26 particles with the Coulomb repulsion 1/r in a periodic 3D cell

26 identical classical particles lie in a periodic cell of volume 26, which is the primitive cell of an fcc lattice. They and their images interact by v(r) = 1/r, in a uniform neutralizing background. Enclose e₀, the least value of the energy per particle e.

Bounds are rounded outwards (lower ones down, upper ones up) after allowing for numerical error, which can move even a round value. Gaps come from the printed bounds.

The edges are 3.325, 3.325, 3.325, and the wave exp(2πik·x) with indices (n₁ n₂ n₃) has k² = q/22.115, where q = 3n₁² + 3n₂² + 3n₃² − 2n₁n₂ − 2n₁n₃ − 2n₂n₃. Take Ewald's split v = s + w with s = erfc(√π r)/r, and let a hat denote the Fourier transform. Then e = b + ½ Σ s(r) + ½ Σ m ŵ(k). The first sum is over a particle's partners and images, averaged over particles, and the second over k ≠ 0, with m = |Σ exp(2πik·x)|²/676. The constant is b = [−ŝ(0) − w(0)]/2 = −1.5. Both sums are nonnegative, so e₀ ≥ −1.5001.

A Bravais lattice fits if its reciprocal basis has integer indices with determinant ±26. The best found are:
basis | q | first three r (partners) | ½ Σ s | ½ Σ m ŵ | e, at most
(1 −1 −2) (2 3 0) (2 −1 2) | 20, 27, 27 | 1.015 (2), 1.047 (2), 1.085 (2) | 0.03184 | 0.03721 | −1.4309
(2 −1 1) (2 3 3) (3 2 0) | 20, 24, 27 | 0.991 (2), 1.015 (2), 1.093 (2) | 0.0344 | 0.0397 | −1.4259
(1 3 1) (1 0 3) (4 2 2) | 19, 24, 32 | 0.949 (2), 1.055 (2), 1.122 (2) | 0.0358 | 0.0419 | −1.4223
(2 3 1) (1 0 3) (2 −1 −1) | 20, 24, 24 | 0.974 (2), 0.991 (2), 1.07 (2) | 0.0376 | 0.0426 | −1.4198
The best of 304 numerical descents is lower by 0.0063. A particle's nearest partners average 0.31 at 0.98, 0.46 at 1.00–1.01, 0.92 at 1.03–1.04, 3.08 at 1.06–1.09, 0.54 at 1.11 and 2.31 at 1.13–1.16, and its verified energy gives e₀ ≤ −1.4372.

Following Delsarte and Yudin, move a function g(x) = Σ g_k cos(2πk·x)/26 from the first sum to the second. Both stay nonnegative if g lies below s summed over images and g_k ≥ −ŵ(k), and the bound rises by [g₀ − g(0)]/2. Linear programs find g, and Taylor bounds on boxes prove the inequality. Gaps are relative to the 0.0628 between b and the upper bound. Unused waves have g_k = 0, so their ½ Σ m ŵ is dropped, which is listed for the best trial on the same scale. The relaxed (dual) optimum can give an unused wave an impossible m ≤ −0.002, and the first with k² < 5.5 is named.
q up to | waves | lower bound | gap | dropped | violated | seconds
8 | 26 | −1.4923 | 88% | 53% | m(2 2 1) = −0.059 | 0.3
16 | 64 | −1.4787 | 66% | 50% | m(3 2 2) = −0.0039 | 0.3
27 | 168 | −1.4558 | 30% | 4.8% | m(4 3 1) = −0.15 | 0.3
52 | 410 | −1.4458 | 14% | under 0.1% | m(5 4 3) = −0.064 | 0.8
80 | 748 | −1.4453 | 13% | under 0.1% | m(6 5 4) = −0.0078 | 2.1
108 | 1242 | −1.4452 | 13% | under 0.1% | m(7 5 2) = −0.11 | 3.1
So −1.4452 ≤ e₀ ≤ −1.4372.

Some waves of the best certificate, with m averaged over those related by symmetry (uncertified; 0 means zero within the solvers' tolerance):
indices | number | q | k | ŵ | ŵ + g_k | m, relaxed | m, trial
(1 1 1) | 8 | 3 | 0.368 | 1.53 | 1.55 | 0 | 5×10⁻⁵
(1 1 0) | 6 | 4 | 0.425 | 0.997 | 1.01 | 0 | 1×10⁻⁵
(2 1 1) | 12 | 8 | 0.601 | 0.282 | 0.273 | 0 | 0.0001
(2 2 1) | 24 | 11 | 0.705 | 0.134 | 0.118 | 0 | 0.0003
(2 2 2) | 8 | 12 | 0.737 | 0.107 | 0.0893 | 0 | 0.0022
(2 2 0) | 6 | 16 | 0.851 | 0.0453 | 0.0287 | 0 | 0.0002
(3 2 2) | 24 | 19 | 0.927 | 0.0249 | 0.0107 | 0 | 0.0052
(3 2 1) | 24 | 20 | 0.951 | 0.0205 | 0.00744 | 0 | 0.0068
(3 3 2) | 24 | 24 | 1.042 | 0.00970 | 0 | 0.029 | 0.058
(3 3 1) | 24 | 27 | 1.105 | 0.00563 | 0 | 0.19 | 0.067
(3 3 3) | 8 | 27 | 1.105 | 0.00563 | 0 | 0.33 | 0.63
(4 2 2) | 12 | 32 | 1.203 | 0.00233 | 0 | 0.22 | 0.018
(4 3 2) | 48 | 35 | 1.258 | 0.00139 | 0 | 0.029 | 0.010
(3 3 0) | 6 | 36 | 1.276 | 0.00118 | 0 | 0.10 | 0.50
(4 3 3) | 24 | 36 | 1.276 | 0.00118 | 0 | 0.061 | 0.025
Over all waves, and from unrounded values, the trial's ½ Σ (ŵ + g_k) m is 55% of the gap, with 10% from (2 2 2), and its pairs' s − g is the rest.

The infinite bcc crystal has e = −1.4442. That lies within the enclosure, so no frustration is proved.